Conditions for an energy difference from 2-RDM bounds: two C–H σ bonds and one C–N π bond of the molecule NC1=NCC1

The molecule C₃H₆N₂ (SMILES NC1=NCC1, with its heavy atoms numbered from the left). Bond lengths in Å: C2–N3 1.29; C4–H8, C4–H9 1.09. We keep 6 electrons in 6 localized RHF/6-31G orbitals, and freeze the other 32. Filled in the mean field: 1 = σ(C4–H8), 2 = σ(C4–H9), 3 = π(C2–N3). Empty: 4 = π*(C2–N3), 5 = σ*(C4–H8), 6 = σ*(C4–H9).

H = Σ h_pq E_pq + ½ Σ (pq|rs)(E_pq E_rs − δ_qr E_ps), where E_pq = a_p†a_q + b_p†b_q, and a and b annihilate up and down electrons. Our bounds are for this finite model, defined by these rounded integrals, with h_pq = h_qp, (pq|rs) = (qp|rs) = (rs|pq) and all others zero. Repulsion integrals under 10 were replaced by their mean field. All energies are in millihartree.
h11 = −2657, h22 = −2658, h33 = −1926, h44 = −1427, h55 = −1782, h66 = −1783, h12 = −147, h13 = −48, h14 = −2, h15 = −245, h16 = −37, h23 = 48, h24 = 2, h25 = −37, h26 = −245, h34 = 166, h35 = −38, h36 = 38, h45 = 12, h46 = −11, h56 = 11
(11|11) = 690, (11|22) = 408, (11|33) = 249, (11|44) = 228, (11|55) = 637, (11|66) = 417, (22|22) = 690, (22|33) = 249, (22|44) = 227, (22|55) = 417, (22|66) = 637, (33|33) = 503, (33|44) = 476, (33|55) = 252, (33|66) = 252, (44|44) = 512, (44|55) = 230, (44|66) = 230, (55|55) = 638, (55|66) = 425, (66|66) = 637
(12|12) = 18, (15|15) = 158, (16|16) = 21, (25|25) = 21, (26|26) = 158, (34|34) = 140, (56|56) = 22
(11|12) = 19, (11|14) = 25, (11|25) = 29, (11|26) = 98, (11|34) = −28, (11|35) = 24, (11|36) = −12, (22|12) = 19, (22|15) = 98, (22|16) = 29, (22|24) = −24, (22|34) = −28, (22|35) = 12, (22|36) = −24, (33|14) = −11, (33|15) = 33, (33|16) = −11, (33|24) = 11, (33|25) = −11, (33|26) = 33, (33|34) = −54, (33|35) = −23, (33|36) = 23, (33|45) = 12, (33|46) = −12, (33|56) = −16, (44|14) = −14, (44|15) = 30, (44|16) = −10, (44|24) = 13, (44|25) = −10, (44|26) = 30, (44|34) = 16, (44|35) = −23, (44|36) = 23, (44|56) = −14, (55|12) = 13, (55|14) = 22, (55|25) = 22, (55|26) = 104, (55|34) = −28, (55|35) = 25, (55|36) = −11, (66|12) = 13, (66|15) = 104, (66|16) = 22, (66|24) = −21, (66|34) = −28, (66|35) = 11, (66|36) = −25
(12|16) = 17, (12|25) = 17, (12|56) = 15, (13|15) = 10, (15|26) = 43, (15|45) = 10, (16|25) = 15, (16|56) = 19, (23|26) = −11, (25|56) = 18, (26|46) = −10, (34|45) = −15, (34|46) = 15

Let Δ be the energy of the lowest triplet with 6 electrons less that of the lowest singlet with 6, which is a spin gap within these orbitals. The difference of two lower bounds only estimates Δ. A rigorous window takes each lower bound against the other state's upper bound, so its width is the sum of the two gaps. Which conditions narrow it? The variational 2-RDM (two-electron reduced density matrix) lower bound, or bootstrap, is a semidefinite program. Its unknowns are the one- and two-body moments (expectation values), and it minimizes ⟨H⟩ under conditions that the true state meets. The moments that it finds, the minimizer, need not be those of any state. They can be taken real, and averaged over spin rotations. For an open shell, averaging over rotations makes the program smaller but the bound weaker. We start with the sum rules ⟨N⟩ = 6, ⟨E_pq N⟩ = 6⟨E_pq⟩ and ⟨S²⟩ = 0 for the singlet, or ⟨N⟩ = 6, ⟨E_pq N⟩ = 6⟨E_pq⟩ and ⟨S²⟩ = 2 for the triplet, and with ⟨O†O⟩ ≥ 0 for every O that removes two electrons (the P condition), adds two (Q) or moves one (G). At each step we try further conditions, going on to larger ones, up to a limit, if none gains much. We shortlist them by their results, and from that list keep for both states the cheapest that narrows the window at least half as much as the best. Where a cost differs between the states we give the larger.

For orbital 1, say, α1 = a1†a1, β1 = b1†b1, α1′ = 1 − α1, n1 = E11, m1 = 2 − n1, q1 = n1 − 1, S1 is its spin, and z1, s1 and d1 project on zero, single and double occupation. Numbers are computed in floating point unless they are called proved. Proved bounds are rounded outwards. Unproved energies and gains can be off by 1 in their last digit, as we round them so that they add up. Working uses the printed numbers, an expectation value given without working uses the unrounded moments, and a 0 may be a small number rounded.

The upper bounds come from trial states. Their main configurations are given as the number of electrons in each orbital, with their weights rounded down.
With 6 electrons, the lowest singlet eigenvector is at −9066.036, with 222000 95.3%, 220200 2.7%, 202002 0.77%, 022020 0.76%, 112011 0.12%, 221100 0.09%.
With 6 electrons, the lowest triplet eigenvector is at −8811.246, with 221100 94.7%, 122100 1.4%, 212100 1.4%, 021120 0.76%, 201102 0.76%, 221010 0.17%.
They put Δ at 254.790.

Step 1. P, Q and G leave gaps of 1.397 and 18.597. So the difference of the two lower bounds has an error of −17.200, and the window on Δ has width 19.994.

We look at the singlet. We show a few of the moments, rounded, in units of 10⁻⁵. We mostly pick ones that differ a lot from the trial state's, or that a test below depends on.
moment | meaning | trial state | minimizer
d5 | σ*(C4–H8) doubly occupied | 814 | 891
m1m3 | holes in σ(C4–H8) times holes in π(C2–N3) | 113 | 1889
m1n4 | holes in σ(C4–H8) times electrons in π*(C2–N3) | 128 | 1933
n4n5 | electrons in π*(C2–N3) times electrons in σ*(C4–H8) | 103 | 1882
E51² | a pair from σ(C4–H8) to σ*(C4–H8) | −17804 | −18534
E62² | a pair from σ(C4–H9) to σ*(C4–H9) | −17814 | −18526
E12E65 | electrons from σ(C4–H9) to σ(C4–H8) and from σ*(C4–H8) to σ*(C4–H9) | −1159 | −1290
Against the trial state, the minimizer changes the terms of H that move no electrons by +1.85. Among the others, it saves most on moving a pair from σ(C4–H8) to σ*(C4–H8) (−1.15), then a pair from σ(C4–H9) to σ*(C4–H9) (−1.12).
With K = n4 + n5 + n6 electrons excited, ⟨K(K − 1)⟩/⟨K⟩ would be 1 for double excitations alone. It is 1.04 in the trial state and 1.78 in the minimizer, whose excitations come in larger bunches.

To find the numbered tests, we scan thousands of simple inequalities at the minimizer, and pick a few that it breaks, favouring short ones with a large estimated gain. For contrast, we sometimes add one that it meets.

(1) X = m2 − n6, or 2 less the electrons in σ(C4–H9) and σ*(C4–H9), takes integer values, so X² ≥ X.
⟨X⟩ = ⟨m2 − n6⟩ = 1869 − 1853 = 16
⟨X²⟩ = ⟨m2 + n6 + 2 z2 + 2 d6 − 2 m2n6⟩ = 1869 + 1853 + 2(889) + 2(890) − 2(3614) = 52
⟨½X(X − 1)⟩ = ½(52) − ½(16) = 18, so it holds. The trial state gives 39.

Erdahl's T2 condition is ⟨O†O + OO†⟩ ≥ 0 for any sum O of products of a creator followed by two annihilators. The three-body terms cancel.
(2) This tests the amplitude for moving two electrons from σ(C4–H9) and σ*(C4–H8) to σ(C4–H8) and σ*(C4–H9) with the T2 operators u = b5†a1a5 and v = b6†a2a5, writing (u,v) for ⟨u†v + vu†⟩.
(u,u) = ⟨α1α5β5′ + α1′α5′β5⟩ = ⟨½ n5 − d5 + ⅔ S1·S5⟩ = ½(1857) − 891 + ⅔(−43) ≈ 8.8
(v,v) = ⟨α2α5β6′ + α2′α5′β6⟩ = ⟨½ n5 − ¼ m2n5 + ¼ m2n6 − ¼ n5n6 + ⅓ S2·S5 + ⅓ S2·S6 + ⅓ S5·S6⟩ = ½(1857) − ¼(435) + ¼(3614) − ¼(412) + ⅓(42) + ⅓(−43) + ⅓(−42) ≈ 1606
(u,v) = ⟨−a1†b6†b5a2⟩ = ⟨−⅓ E12E65 − ⅙ E62E15⟩ = −⅓(−1290) − ⅙(1039) ≈ 257
For O = 7u − v, (O,O) = 49(8.8) + 1606 − 14(257) ≈ −1561, which is impossible. The trial state gives 237.

We look at the triplet. The unit is now 10⁻³.
moment | meaning | trial state | minimizer
q4 | excess electrons in π*(C2–N3) | −4 | −233
s4 | π*(C2–N3) singly occupied | 995 | 753
m2n6 | holes in σ(C4–H9) times electrons in σ*(C4–H9) | 34 | 108
S1·S4 | spin correlation of σ(C4–H8) and π*(C2–N3) | 4 | 20
E62² | a pair from σ(C4–H9) to σ*(C4–H9) | −174 | −271
Against the trial state, the minimizer changes the terms of H that move no electrons by +17.54. Among the others, it saves most on moving a pair from σ(C4–H9) to σ*(C4–H9) (−15.24), then a pair from σ(C4–H8) to σ*(C4–H8) (−15.24), then a pair from π(C2–N3) to π*(C2–N3) (−11.79).

(3) The spin of π*(C2–N3) can couple to σ(C4–H8) only while that holds one electron, and S1·S4 is −¾ in a singlet and ¼ in a triplet. So S1·S4 ≤ ¼ s1.
⟨¼ s1 − S1·S4⟩ = ¼(41) − 20 = −9.75, which is impossible. The trial state gives 0.5.

(4) This tests the amplitude for moving two electrons from σ(C4–H8) and σ*(C4–H8) to σ(C4–H9) and σ*(C4–H9) with the T2 operators u = E41a5 and v = E42a6.
(u,u) = ⟨½ m1 + ½ n5 + ½ m1q4 − ½ m1n5 − ½ q4n5 − 2 S1·S4⟩ = ½(80) + ½(70) + ½(−1) − ½(108) − ½(−2) − 2(20) = −18.5, which is already impossible
(v,v) = ⟨½ m2 + ½ n6 + ½ m2q4 − ½ m2n6 − ½ q4n6 − 2 S2·S4⟩ = ½(80) + ½(70) + ½(−1) − ½(108) − ½(−2) − 2(20) = −18.5, which is already impossible
(u,v) = ⟨½ E21E65⟩ = ½(−3) = −1.5
For O = u + v, (O,O) = −18.5 + (−18.5) + 2(−1.5) = −40, which is impossible. The trial state gives 5.3.

T1 is like T2, but for products of three annihilators. T2′ extends T2 by letting each of its two squares add its own single annihilators, on any of the same orbitals, to O. Braces limit O to some orbitals. Three sets in braces give the orbitals for each of O's three factors. We can ask that a few orbitals have a positive reduced density matrix, with only the electron numbers and spins that the other orbitals can complete. Its higher moments are new unknowns, shared with any other condition on those orbitals.
A condition's cost is its number of Lagrange multipliers: one for an equation or inequality, and r(r + 1)/2 for each spin block with r rows, which makes 2034 for P, Q and G. Its gain is the rise in the bound when we add it and solve again.
To search for good orbitals for a type of condition, we estimate the gains of many choices for one state, solve with up to three of the most promising, and list the best for that state. Other candidates may just take the orbitals of a numbered test. In all we solve with 17 conditions, and list 10.
condition | cost | singlet's gain | triplet's gain | error | width
(4) alone | 1 | 0.000 | 3.957 | −13.243 | 16.037
(2) with any coefficients | 3 | 0.100 | 0.000 | −17.300 | 19.894
(4) with any coefficients | 3 | 0.000 | 3.957 | −13.243 | 16.037
density matrix of {1,4} | 15 | 0.000 | 2.085 | −15.115 | 17.909
(3) for every choice of orbitals | 30 | 0.024 | 9.961 | −7.263 | 10.009
T1 on {1,2,6} | 37 | 0.065 | 1.585 | −15.680 | 18.344
T1 on {2,3,6} | 37 | 0.008 | 3.814 | −13.394 | 16.172
T1 on {1,3}{1,6}{2,5} | 126 | 0.051 | 9.003 | −8.248 | 10.940
T2′ on {3,4}†{5}{1,3,5} | 181 | 0.002 | 6.041 | −11.161 | 13.951
density matrices of {1,3,6} and {4,5,6} | 210 | 0.045 | 12.691 | −4.554 | 7.258
We keep (3) for every choice of orbitals, and the gaps become 1.373 and 8.636.

Step 2. The triplet has the larger gap. The unit is now 10⁻⁴.
moment | meaning | trial state | minimizer
q4 | excess electrons in π*(C2–N3) | −44 | −696
s4 | π*(C2–N3) singly occupied | 9955 | 9265
m2n6 | holes in σ(C4–H9) times electrons in σ*(C4–H9) | 337 | 544
S2·S3 | spin correlation of σ(C4–H9) and π(C2–N3) | 0 | 59
E51² | a pair from σ(C4–H8) to σ*(C4–H8) | −1744 | −2003

The negative eigenvalues of the whole T1 matrix, over spin orbitals, add up to −1235 in those units, with most weight on products of the orbitals 236 (12%), 135 (12%), 145 (10%) and 246 (10%). Those of T2 add up to −3876, led by 3†26 (4%), 3†15 (4%), 1†13 (3%) and 2†23 (3%).

(5) This tests the amplitude for moving an electron from σ(C4–H9) to π(C2–N3) with the T2′ operators u = E32a6, v = m3a6 and w = E45a6.
(u,u) = ⟨½ m2 + ½ n6 + ½ m2q3 − ½ m2n6 − ½ q3n6 − 2 S2·S3⟩ = 152
(v,v) = ⟨2 − 2 q3 − s3⟩ = 9086
(w,w) = ⟨1 + q4 − ½ n5 − ½ n6 − ½ q4n5 − ½ q4n6 + ½ n5n6 − 2 S4·S5⟩ = 9060
(u,v) = ⟨2 E32 − E32n3 − ½ E32n6⟩ = −1263
(u,w) = ⟨E32E54⟩ = 598
(v,w) = ⟨E54 − E54q3⟩ = −549
For O = 20u + 3v − w, (O,O) = 400(152) + 9(9086) + 9060 + 120(−1263) − 40(598) − 6(−549) = −20552, which is impossible. The trial state gives 20739. Mixing in 20552/41291 ≈ 50% of the trial state would repair it, so alone it can close at most that much of the gap.

We solve with 14 conditions, and list 6.
condition | cost | singlet's gain | triplet's gain | error | width
(5) alone | 1 | 0.000 | 0.159 | −7.104 | 9.850
(5) with any coefficients | 6 | 0.000 | 0.168 | −7.095 | 9.841
density matrix of {1,2,3} | 105 | 0.001 | 2.772 | −4.492 | 7.236
T2′ on {1,3,4}†{5}{1,5} | 159 | 0.003 | 0.308 | −6.958 | 9.698
T2 on {1,2,3}†{6}{1,2,3} | 216 | 0.053 | 0.673 | −6.643 | 9.283
T1 on {1,5}{5,6}{1,2,3} | 218 | 0.593 | 2.357 | −5.499 | 7.059
We keep the density matrix of {1,2,3}, and the gaps become 1.372 and 5.864.

Step 3. The triplet has the larger gap.
moment | meaning | trial state | minimizer
q4 | excess electrons in π*(C2–N3) | −44 | −237
s4 | π*(C2–N3) singly occupied | 9955 | 9749
m1n5 | holes in σ(C4–H8) times electrons in σ*(C4–H8) | 337 | 440
E21 | an electron from σ(C4–H8) to σ(C4–H9) | 171 | 231
E62² | a pair from σ(C4–H9) to σ*(C4–H9) | −1744 | −1916

(6) This tests the amplitude for moving an electron from σ(C4–H8) to σ(C4–H9) with the T2 operators u = b2†a1b5, v = b2†a2b5 and w = b3†a1b4.
(u,u) = ⟨α1β2′β5 + α1′β2β5′⟩ = ⟨½ m1 − ¼ m1m2 − ¼ m1n5 + ¼ m2n5 + ⅓ S1·S2 − ⅓ S1·S5 − ⅓ S2·S5⟩ = 103
(v,v) = ⟨α2β2′β5 + α2′β2β5′⟩ = ⟨½ m2 − z2 − ⅔ S2·S5⟩ = 102
(w,w) = ⟨α1β3′β4 + α1′β3β4′⟩ = ⟨¼ − ¼ q3 + ¼ q4 + ¼ m1q3 − ¼ m1q4 − ¼ q3q4 + ⅓ S1·S3 − ⅓ S1·S4 − ⅓ S3·S4⟩ = 1668
(u,v) = ⟨−a2†a1 + a2†a1β2′ + a2†a1β5⟩ = ⟨−½ E21 + ½ m2E21 + ⅓ E21n5 + ⅙ E51E25⟩ = −106
(u,w) = ⟨−b3†b5†b4b2⟩ = ⟨−⅙ E32E54 + ⅙ E52E34⟩ = −113
(v,w) = 0
For O = 15u + 15v + w, (O,O) = 225(103) + 225(102) + 1668 + 450(−106) + 30(−113) + 30(0) = −3297, which is impossible. The trial state gives 3757. So alone it can close at most 3297/7054 ≈ 47% of the gap.

(7) This tests the amplitude for moving an electron from σ(C4–H8) to σ(C4–H9) with the T2′ operators u = E25a1, v = a2E25 and w = n6a5.
(u,u) = ⟨m1 − ½ m1m2 − ½ m1n5 + ½ m2n5 − 2 S2·S5⟩ = 433 − ½(117) − ½(440) + ½(124) − 2(21) = 174.5
(v,v) = ⟨m2 − z2 − 2 S2·S5⟩ = 432 − 100 − 2(21) = 290
(w,w) = ⟨n6 + 2 d6⟩ = 279 + 2(99) = 477
(u,v) = ⟨−E21 + ½ m2E21 + ½ E21n5⟩ = −231 + ½(3) + ½(31) = −214
(u,w) = ⟨−½ E21n6⟩ = −½(31) = −15.5
(v,w) = ⟨½ m2n6⟩ = ½(441) = 220.5
For O = 2u + 2v − w, (O,O) = 4(174.5) + 4(290) + 477 + 8(−214) − 4(−15.5) − 4(220.5) = −197, which is impossible. The trial state gives 98. So alone it can close at most 197/295 ≈ 67% of the gap.

We solve with 26 conditions, and list 10. From a long list like this one we also drop some at random, but never the best of all for that state.
condition | cost | singlet's gain | triplet's gain | error | width
(6) alone | 1 | 0.000 | 0.042 | −4.450 | 7.194
(7) alone | 1 | 0.000 | 0.120 | −4.372 | 7.116
(7) with any coefficients | 6 | 0.000 | 0.132 | −4.360 | 7.104
density matrix of {2,3,6} | 105 | 0.042 | 0.773 | −3.761 | 6.421
T2 on {2,3}†{1,2}{4,5} | 172 | 0.012 | 0.195 | −4.309 | 7.029
T1 on {2}{1,2,6}{3,4,5,6} | 218 | 0.356 | 1.423 | −3.425 | 5.457
T1 on {1,3,4,5} | 220 | 0.089 | 1.226 | −3.355 | 5.921
density matrices of {2,3,6}, {3,4,5} and {3,4,6} | 315 | 0.135 | 1.974 | −2.653 | 5.127
T2′ on {1,2,5}†{2}{1,2,5,6} | 480 | 0.365 | 0.479 | −4.378 | 6.392
T2 on {1,3,4,5}†{1,2}{2,6} | 484 | 0.352 | 0.745 | −4.099 | 6.139
We keep T1 on {2}{1,2,6}{3,4,5,6}, and the gaps become 1.016 and 4.441.

Step 4. The triplet has the larger gap.
moment | meaning | trial state | minimizer
q4 | excess electrons in π*(C2–N3) | −44 | −191
s4 | π*(C2–N3) singly occupied | 9955 | 9800
m1m2 | holes in σ(C4–H8) times holes in σ(C4–H9) | 23 | 131
E32 | an electron from σ(C4–H9) to π(C2–N3) | −1198 | −1311
E51² | a pair from σ(C4–H8) to σ*(C4–H8) | −1744 | −1872

(8) This tests the amplitude for moving an electron from σ(C4–H9) to π(C2–N3) with the T2 operators u = a1†a2a6, v = a1†a3a6 and w = b5†a6b6.
(u,u) = ⟨α1′α2α6 + α1α2′α6′⟩ = ⟨½ m2 − ¼ m1m2 + ¼ m1n6 − ¼ m2n6 − ⅓ S1·S2 − ⅓ S1·S6 + ⅓ S2·S6⟩ = 89
(v,v) = ⟨α1′α3α6 + α1α3′α6′⟩ = ⟨½ − ¼ m1 − ½ q3 − ¼ n6 + ¼ m1q3 + ¼ m1n6 + ¼ q3n6 − ⅓ S1·S3 − ⅓ S1·S6 + ⅓ S3·S6⟩ = 4717
(w,w) = ⟨β5′α6β6 + β5α6′β6′⟩ = ⟨½ n5 + d6 − ½ n5n6⟩ = 186
(u,v) = ⟨−a3†a2 + a3†a2α1′ + a3†a2α6⟩ = ⟨−½ E32 + ⅙ E32m1 + ⅙ E32n6 + ⅙ E31E12 − ⅙ E62E36⟩ = 662
(u,w) = ⟨−a1†b6†b5a2⟩ = ⟨−⅓ E12E65 − ⅙ E62E15⟩ = 31
(v,w) = ⟨−a3†b5†b6a1⟩ = ⟨−⅓ E31E56 − ⅙ E51E36⟩ = 2
For O = 7u − v − w, (O,O) = 49(89) + 4717 + 186 − 14(662) − 14(31) + 2(2) = −434, which is impossible. The trial state gives 317. So alone it can close at most 434/751 ≈ 58% of the gap.

(9) This tests the amplitude for moving an electron from σ(C4–H9) to π(C2–N3) with the T2 operators u = E16a2 and v = E16a3.
(u,u) = ⟨m2 − ½ m1m2 + ½ m1n6 − ½ m2n6 − 2 S1·S6⟩ = 399 − ½(131) + ½(115) − ½(400) − 2(16) = 159
(v,v) = ⟨1 − ½ m1 − q3 − ½ n6 + ½ m1q3 + ½ m1n6 + ½ q3n6 − 2 S1·S6⟩ = 10000 − ½(418) − 483 − ½(253) + ½(275) + ½(115) + ½(138) − 2(16) = 9413.5
(u,v) = ⟨−E32 + ½ E32m1 + ½ E32n6⟩ = −(−1311) + ½(18) + ½(11) = 1325.5
For O = 7u − v, (O,O) = 49(159) + 9413.5 − 14(1325.5) = −1352.5, which is impossible. The trial state gives 659.

We solve with 25 conditions, and list 10.
condition | cost | singlet's gain | triplet's gain | error | width
(8) alone | 1 | 0.005 | 0.055 | −3.375 | 5.397
(9) with any coefficients | 3 | 0.012 | 0.080 | −3.357 | 5.365
T2 on {1}†{6}{2,3} | 13 | 0.013 | 0.080 | −3.358 | 5.364
T2 on {1,5}†{6}{2,3,6} | 65 | 0.055 | 0.108 | −3.372 | 5.294
density matrix of {3,4,5} | 105 | 0.099 | 0.853 | −2.671 | 4.505
T1 on {1,3,4,5} | 220 | 0.081 | 1.245 | −2.261 | 4.131
T2 on {2,5}†{2,3,4}{2,3,5} | 484 | 0.027 | 0.583 | −2.869 | 4.847
T1 on {1,2,3,5,6} | 875 | 0.776 | 1.848 | −2.353 | 2.833
T1 on {1,4,6}{3,5,6}{2,4,5,6} | 1299 | 0.699 | 2.794 | −1.330 | 1.964
T2′ on {1,2,3,4,5,6}†{5}{1,2,4} | 1347 | 0.351 | 0.641 | −3.135 | 4.465
We keep T1 on {1,2,3,5,6}, and the gaps become 0.240 and 2.593.

Step 5. The triplet has the larger gap.
moment | meaning | trial state | minimizer
q4 | excess electrons in π*(C2–N3) | −44 | −143
s4 | π*(C2–N3) singly occupied | 9955 | 9849
m2q4 | holes in σ(C4–H9) times excess electrons in π*(C2–N3) | −5 | −103
S4·S6 | spin correlation of π*(C2–N3) and σ*(C4–H9) | 0 | 15
E51² | a pair from σ(C4–H8) to σ*(C4–H8) | −1744 | −1801

(10) This tests the amplitude for moving an electron from σ(C4–H9) to π(C2–N3) with the T2 operators u = E46a2, v = E46a3 and w = n3a2.
(u,u) = ⟨½ m2 + ½ n6 + ½ m2q4 − ½ m2n6 − ½ q4n6 − 2 S4·S6⟩ = 93
(v,v) = ⟨½ − ½ q3 + ½ q4 − ½ q3q4 + ½ q3n6 − ½ q4n6 − 2 S4·S6⟩ = 4836
(w,w) = ⟨2 + 2 q3 − s3⟩ = 11305
(u,v) = ⟨−½ E32 − ½ E32q4 + ½ E32n6⟩ = 613
(u,w) = ⟨E64 + E64q3⟩ = 609
(v,w) = ⟨−½ E32E64⟩ = 62
For O = 18u − 2v − w, (O,O) = 324(93) + 4(4836) + 11305 − 72(613) − 36(609) + 4(62) = −5031, which is impossible. The trial state gives 5610.

We solve with 13 conditions, and list 7.
condition | cost | singlet's gain | triplet's gain | error | width
(10) with any coefficients | 6 | 0.000 | 0.092 | −2.261 | 2.741
T1 on {1,3,4,5} | 220 | 0.021 | 0.671 | −1.703 | 2.141
T2′ on {4,5,6}†{4}{2,5,6} | 396 | 0.000 | 0.254 | −2.099 | 2.579
density matrices of {2,4,6}, {3,4,5}, {3,4,6} and {4,5,6} | 420 | 0.063 | 0.895 | −1.521 | 1.875
density matrix of {2,4,5,6} | 860 | 0.046 | 0.922 | −1.477 | 1.865
all of T1 | 2695 | 0.117 | 1.996 | −0.474 | 0.720
T2′ on {4,5,6}†{1,4,6}{2,4,5,6} | 2863 | 0.030 | 0.613 | −1.770 | 2.190
We keep all of T1, and the gaps become 0.123 and 0.597.

For comparison, P, Q and G would leave 0.123 and 0.640 with all of T1 at a cost of 2695, or 0.007 and 0.482 with all of T2′ at a cost of 30201.

For the member of the multiplet with Sz = S, which S₊ annihilates, instead of the average over rotations, P, Q and G alone would cost 5772 and leave an energy gap of 1.426 for the triplet.

For the conditions that we kept, the Lagrange multipliers write H as a constant plus terms with nonnegative expectation values (a sum-of-squares certificate, too long to print). Rounding them and the trial states, checking in exact arithmetic and rounding the result outwards proves −9066.159 ≤ E(singlet) ≤ −9066.035 and −8811.844 ≤ E(triplet) ≤ −8811.246.
So 254.191 ≤ Δ ≤ 254.913.